Relaxation rate of a kinetically constrained three-state chain

In equilibrium the sites of an infinite chain independently hold 0, 1 or 2, with probabilities 1/2, 1/4 and 1/4. Site i is redrawn at rate 1 in the surroundings 0·0, 0·1, 0·2, 1·1, 1·2, 2·0, 2·1 (the dot is site i), and is frozen otherwise. Bound the generator's gap Δ.

All bounds are rounded outwards (lower ones down, upper ones up). The percentage width comes from the printed bounds, as does the percentage after “at least”, which is rounded down.

Minus the generator is H = Σhᵢ, where hᵢ = g(1 − average over site i), and the rate g depends on the context, which is written with a dot for that site. A site with 1 on its right is always mobile, so that string can spread to free any site, and only constants are invariant.

On 2 free sites (in parentheses) between fixed ones, the slowest blocks of H are
1(00,01,02,11,12,20,21,22)0 (and 1 more with this spectrum): [[2,−1,−1,0,0,0,0,0], [−2,5,−1,−1,0,0,−1,0], [−2,−1,5,0,−1,0,0,−1], [0,−2,0,3,0,0,−1,0], [0,0,−2,0,3,0,0,−1], [0,0,0,0,0,2,−1,−1], [0,−2,0,−1,0,−2,6,−1], [0,0,−2,0,−1,−2,−1,6]]/4, characteristic polynomial x(2x − 1)(2x − 3)(x − 2)(8x² − 16x + 7)(2x² − 4x + 1), eigenvalues 0, (2 − √2)/2, 1/2, (4 − √2)/4, (4 + √2)/4, …
1(00,01,02,10,11,12,20,21,22)1: [[2,−1,−1,0,0,0,0,0,0], [−2,5,−1,0,−1,0,0,−1,0], [−2,−1,5,0,0,−1,0,0,−1], [0,0,0,2,−1,−1,0,0,0], [0,−2,0,−2,6,−1,0,−1,0], [0,0,−2,−2,−1,6,0,0,−1], [0,0,0,0,0,0,2,−1,−1], [0,−2,0,0,−1,0,−2,6,−1], [0,0,−2,0,0,−1,−2,−1,6]]/4, characteristic polynomial x(x − 1)²(x − 2)²(2x² − 4x + 1)², eigenvalues 0, (2 − √2)/2 (×2), 1 (×2), (2 + √2)/2 (×2), 2 (×2)

A short certificate, checked exactly, is M = 0.25{h₁,h₂} + 0.48{h₂,h₃} + 0.27{h₃,h₄} + 0.5{h₁,h₃} + 0.5{h₂,h₄} + {h₁,h₄} + ΣᵢΣ_P aᵢ(P) Pᵢ ≥ 0, where h = ΣP, with one projector P for each context:
context | a₁, a₂, a₃, a₄ | 1 − Σa
0·0 | 0, 0.25, 0.4, 0.22 | 0.13
0·1 | 0.1, 0.3, 0.3, 0.17 | 0.13
0·2 | 0.1, 0.32, 0.35, 0.1 | 0.13
1·1 | 0.2, 0.65, 0.1, −0.08 | 0.13
1·2 | 0.11, 0.3, 0.35, 0.11 | 0.13
2·0, 2·1 | 0.1, 0.3, 0.35, 0.12 | 0.13
The anticommutators have total weight 1 at each distance up to 3, as in H², and farther terms commute and have products ≥ 0. So the translates of M add up to at most H² − 0.13H, and Δ ≥ 0.13.

Upper bounds. A test function Σₓe^(ikx)uₓ gives Δ ≤ f/S, its Dirichlet form over its variance, per site. Below, [w] is 1 where the string w occurs and 0 elsewhere. For u = [10] at k = π, f sums probability × rate × |change|² over one direction of each move that contributes: 0(1→0)0 1/16 × 1/2 × 1; 0(2→1)0 1/16 × 1/4 × 1; 1(1→0)1 1/64 × 1/2 × 1; 1(1→0)2 1/64 × 1/2 × 1; 1(2→0)1 1/64 × 1/2 × 1; 1(2→0)2 1/64 × 1/2 × 1; 2(1→0)0 1/32 × 1/2 × 1; 2(2→1)0 1/32 × 1/4 × 1. S is the Fourier sum of the covariances at all distances. The best few distinct bounds from each length of string, with k the best multiple of π/2 or π/3 for each u:
u | mean | covariance at distance 0, 1, … | k | S | f | Δ ≤
[0] | 1/2 | 1/4 | 0 | 1/4 | 13/64 | 13/16
[10] | 1/8 | 7/64, −1/64 | π | 9/64 | 13/128 | 13/18
[22] | 1/16 | 15/256, 3/256 | 0 | 21/256 | 9/128 | 6/7
[120] | 1/32 | 31/1024, −1/1024, −1/1024 | π/2 | 33/1024 | 15/512 | 10/11
[222] | 1/64 | 63/4096, 15/4096, 3/4096 | 0 | 99/4096 | 9/512 | 8/11
Optimizing u on 1, 2, 3, 4, 5 sites (2, 6, 18, 54, 162 parameters, 0.1 s) gives Δ ≤ 13/16, 0.648, 0.486, 0.470, 0.470 at k = 0, π, π, π, π.

Lower bounds. Let εₘ be the least nonzero level of m consecutive terms with the worst fixed boundary. Terms more than 1 apart commute, so their products are ≥ 0, and ‖h‖ ≤ 1. Squaring the block and adding its translates, as Knabe did, then gives Δ ≥ (mεₘ − 1)/(m − 1), which no length below makes positive. Gosset and Mozgunov's weights j(m + 1 − j) on the terms give (35/32)(ε₅ − 1/7) at m = 5. More flexibly, a semidefinite program makes Σᵢⱼhᵢhⱼ/(m − |i − j|) − γΣhᵢ/m + Y⊗1 − 1⊗Y ≥ 0 on the block, where Y acts on the excited states of m − 1 terms, within each class of strings that they connect. Over all translates Y cancels and only distant products are missing, so H² ≥ γH and Δ ≥ γ.
m | largest matrix | εₘ ≥ | that boundary | Gosset–Mozgunov | unknowns in Y | γ | seconds
2 | 9 | 0.2928 | 1…0 | none | 21 | fails (≈ −0.17) | 0.03
3 | 27 | 0.1323 | 1…0 | none | 292 | 0.122 | 0.2
4 | 81 | 0.1421 | 1…2 | none | 3108 | 0.171 | 10
5 | 243 | 0.1444 | 1…2 | 0.00168 | – | not run | 0.3

What mattered at m = 3. Each version of that inequality is limited by a worst block state (uncertified), whose products at distance 0, 1, … add up to about the best γ, in units of its energy. With Y = 0 it has 27, 51, 22% of its energy on successive terms (averaged over degenerate states), whereas Y forces equal shares.
version | % of its energy in the leading contexts | products by distance | γ
Y = 0 | 1·1: 33, 1·2: 33, 0·2: 12, 0·0: 11, the rest: 11 | 1.000, −1.308, 0.028 | none
no products beyond distance 1 | 0·2: 22, 1·2: 21, 2·0: 17, 1·1: 13, the rest: 27 | 1.0000, −0.9931 | 0.00689
full | 0·2: 32, 2·0: 26, 1·2: 18, 2·1: 12, the rest: 12 | 1.000, −0.910, 0.032 | 0.122

So 0.171 ≤ Δ ≤ 0.470, a width of 64% of the upper bound. The level ε₅ ≤ 0.1445, with 23, 51, 25, 1, <1% of its energy on successive terms, lies at least 15% below Δ: the ends put it inside the bulk gap.